Bounds on the pair-binding energy of a nine-site piece of the triangular lattice in the attractive Hubbard model

The sites, with one orbital each, lie on a triangular grid:

   1       2
 3   4   5   6
   7   8
     9

The 14 nearest-neighbour bonds are 3–4–5–6, 7–8–9, 1–3, 1–4, 2–5, 2–6, 3–7, 4–7, 4–8, 5–8 and 7–9. The Hamiltonian is H = −t Σ hᵢⱼ + U Σ nᵢ↑nᵢ↓, where hᵢⱼ = Σσ (c†ᵢσ cⱼσ + h.c.) hops along a bond. Here t = 1 and U = −2, so energies are in units of t.

E(N) is the lowest energy of this finite lattice model with N electrons and any spin. We bound Δ = E(6) + E(4) − 2E(5).

Bounds are rounded outwards (lower ones down, upper ones up). Differences and percentages come from the printed numbers.

The one-electron levels are −3.522, −1.947, −1.242, 0, 0.575, 1, 1.480, 1.657 and 2, so five free electrons leave an open shell, with one in the orbital at −1.242. Site by site, the frontier orbital is (0.51, 0.11, 0.40, 0.23, 0.03, 0.11, −0.24, −0.41, −0.52) at −1.242.

energy | N = 4 | N = 5 | N = 6 | second difference
free electrons | −10.938 | −12.180 | −13.422 | 0.000
least interaction energy | −4 | −4 | −6 | −2
best determinant found (upper bounds) | −11.993 | −13.514 | −15.437 | −0.402
Lanczos vector (upper bounds) | −12.225 | −13.777 | −15.859 | −0.530

The Lanczos vectors have spins 0, 1/2 and 0. To prove Δ < 0, a lower bound on E(5) must exceed the mean of its neighbours' upper bounds, −14.042. For each N we minimize ⟨H⟩ over moments for which ⟨A†B⟩ is a positive semidefinite matrix and ⟨A†(Σnᵢ − N)⟩ = 0, averaging over the symmetry (2↔6), and verify the dual solution in interval arithmetic. For N = 5 every multiplet has a member with total Sᶻ = ½, so that is fixed too. Rung 0 draws A and B from 1, cᵢσ, nᵢ, nᵢ↑nᵢ↓, cᵢ↑cᵢ↓ and the spins Sᵢ, and each later rung adds a family, all together with adjoints, spin-rotated images and i ↔ j.

rung | added | most moments | seconds | E(4) ≥ | E(5) ≥ | E(6) ≥ | Δ ≥ | Δ ≤
0 | – | 398 | 0.2 | −14.938 | −16.180 | −19.422 | −6.806 | 4.276
1 | nᵢ↓cᵢ↑ on the 9 sites | 570 | 0.2 | −12.428 | −14.084 | −16.059 | −0.933 | 0.084
2 | c†ⱼ↓cᵢ↑cᵢ↓ on the 14 bonds | 1643 | 2.4 | −12.362 | −13.938 | −16.015 | −0.823 | −0.208
3 | nᵢcⱼ↑ on the 14 bonds | 3280 | 15 | −12.245 | −13.815 | −15.914 | −0.605 | −0.454

Rung 2 is the first to prove Δ < 0, so no chemical potential makes N = 5 the ground state. Moving one electron between two separate copies that hold 5 each lowers their total energy by 0.454 to 0.605. Rung 3 shows that the determinants' −0.402 is too high. The last brackets on the three energies are 0.020, 0.038 and 0.055 wide, which makes that on Δ 0.151 wide, or 28% of the trial states' |Δ|.

Rung 2 gives these bounds when it is told less about the sector. With only the mean number fixed, it admits an equal mixture of 4 and 6 electrons, so no list of operators could prove Δ < 0.

rung 2 with | E(4) ≥ | E(5) ≥ | E(6) ≥ | Δ ≥ | Δ ≤
no condition on Sᶻ | −12.362 | −14.335 | −16.015 | −0.823 | 0.586
only ⟨Σnᵢ⟩ = N | −12.362 | −14.335 | −16.015 | −0.823 | 0.586

These are some of the last rung's uncertified moments, with the symmetry-averaged trial states' in brackets.

moment | N = 4 | N = 5 | N = 6
⟨n₁⟩ | 0.162 (0.152) | 0.437 (0.430) | 0.716 (0.719)
⟨n₂⟩ | 0.582 (0.595) | 0.575 (0.588) | 0.595 (0.599)
⟨n₃⟩ | 0.358 (0.347) | 0.568 (0.561) | 0.709 (0.708)
⟨n₄⟩ | 0.552 (0.553) | 0.593 (0.591) | 0.619 (0.613)
⟨n₅⟩ | 0.759 (0.762) | 0.762 (0.764) | 0.765 (0.763)
⟨n₇⟩ | 0.509 (0.512) | 0.547 (0.545) | 0.589 (0.580)
⟨n₈⟩ | 0.364 (0.355) | 0.563 (0.558) | 0.712 (0.717)
Σ⟨nᵢ↑nᵢ↓⟩ | 0.802 (0.781) | 0.989 (0.947) | 1.490 (1.444)

Around other electron numbers, rung 2 gives:

N | E(N) ≥ | E(N) ≤ | Δ ≥ | trial Δ | Δ ≤
2 | −7.491 | −7.462 | – | – | –
3 | −9.634 | −9.563 | −0.727 | −0.561 | −0.419
4 | −12.362 | −12.225 | 0.878 | 1.110 | 1.384
5 | −13.938 | −13.777 | −0.823 | −0.530 | −0.208
6 | −16.015 | −15.859 | 1.021 | 1.414 | 1.726
7 | −16.759 | −16.527 | −0.949 | −0.416 | 0.048
8 | −17.988 | −17.611 | 0.208 | 0.893 | 1.647
9 | −18.255 | −17.802 | – | – | –